Stability against breakup of charges (+4, −1, −1, −2) of masses (∞, 5, 1, 1) in a plane

Four point charges move in a continuous plane, with H = Σ pᵢ²/2mᵢ + Σᵢ<ⱼ qᵢqⱼ/rᵢⱼ and ħ = 1. Particles 1 to 4 have charges +4, −1, −1, −2 and masses ∞, 5, 1, 1. E is the bottom of the spectrum. Labels such as 12 name groups of particles. Is there a bound state, and by how much?

All bounds are rounded outwards (lower ones down, upper ones up). Percentages come from the printed numbers and, except the first trial function's, are rounded down.

By the HVZ theorem the continuum starts at the lowest breakup into two fragments. A trial energy proves binding only against lower bounds on those. A fragment with no attraction counts as 0, and a pair with attraction −g/r and ν = 1/mᵢ + 1/mⱼ has −2g²/ν. Triples are bounded below by a verified local energy (Barta) or by their pairs. Upper bounds come from Gaussians or from their own breakups. Rounded outwards:
12: g = 4, ν = 0.2, energy −160
13: g = 4, ν = 1, energy −32
14: g = 8, ν = 1, energy −128
123: [−179.133, −178.760], at least 11% below its pair 12
124: [−240.651, −240.164], at least 50% below its pair 12
134: [−139.293, −138.871], at least 8.4% below its pair 14

The breakups are:
fragments | their charges | energy
124 + 3 | +1, −1 | [−240.651, −240.164]
123 + 4 | +2, −2 | [−179.133, −178.760]
12 + 34 | +3, −3 | −160
134 + 2 | +1, −1 | [−139.293, −138.871]
14 + 23 | +2, −2 | −128
13 + 24 | +3, −3 | −32
234 + 1 | −4, +4 | 0
The lowest is 124 + 3. If the lowest breakup has oppositely charged fragments, their 1/r tail binds them. Here every breakup is of that type. So the system is bound whatever a trial function gives.

A first trial function is exp(−Σ aᵢⱼrᵢⱼ²), with a₁₂ = 610, a₁₃ = 1.9, a₁₄ = 62 and the rest zero. Its kinetic energy is Σaν ≈ (610 × 0.2 + 1.9 × 1 + 62 × 1) ≈ 185.9. Each ⟨1/r⟩ is √(2π/Ω), where Ω is the pair's resistance in a network of conductances aᵢⱼ: Ω₁₂ = 0.001639, Ω₁₃ = 0.5263, Ω₁₄ = 0.01613, Ω₂₃ = 0.5280, Ω₂₄ = 0.01777, Ω₃₄ = 0.5424. The potential energy is −4 × 61.92 − 4 × 3.455 − 8 × 19.74 + 3.450 + 2 × 18.80 + 2 × 3.404 ≈ −371.6. The total, about −185.7, is 23% short of −240.651.

Sums of such Gaussians, with every aᵢⱼ locally optimized as a random search adds terms, under a growing cap on their widths, give in ball arithmetic the upper bounds U. Margins are relative, and rounded down.
Gaussians | U | margin below −240.651 | below −240.164 (no proof) | seconds
1 | −185.7 | −22.9% | −22.7% | 0.02
3 | −227.0 | −5.68% | −5.49% | 0.06
8 | −239.5 | −0.479% | −0.277% | 0.2
20 | −242.475 | 0.757% | 0.962% | 0.9
60 | −243.362 | 1.12% | 1.33% | 2.5
200 | −243.456 | 1.16% | 1.37% | 11

U first passes −240.651 with 20 Gaussians. The system is bound, by at least 2.80. A separate splitting of H into triples gives E ≥ −245.07, so the binding energy is at most 4.91.

In the last trial state (⟨1/r⟩ is rounded so as to raise the energy, and ⟨r⟩ is uncertified):
pairs | qᵢqⱼ | ⟨1/r⟩ | ⟨r⟩ | ⟨r⟩ of the pair alone
12 | −4 | 77.214 | 0.0264 | 0.0250
13 | −4 | 6.5227 | 0.344 | 0.125
14 | −8 | 26.420 | 0.0782 | 0.0625
23 | +1 | 6.2090 | 0.346 | –
24 | +2 | 21.265 | 0.0853 | –
34 | +2 | 5.3294 | 0.360 | –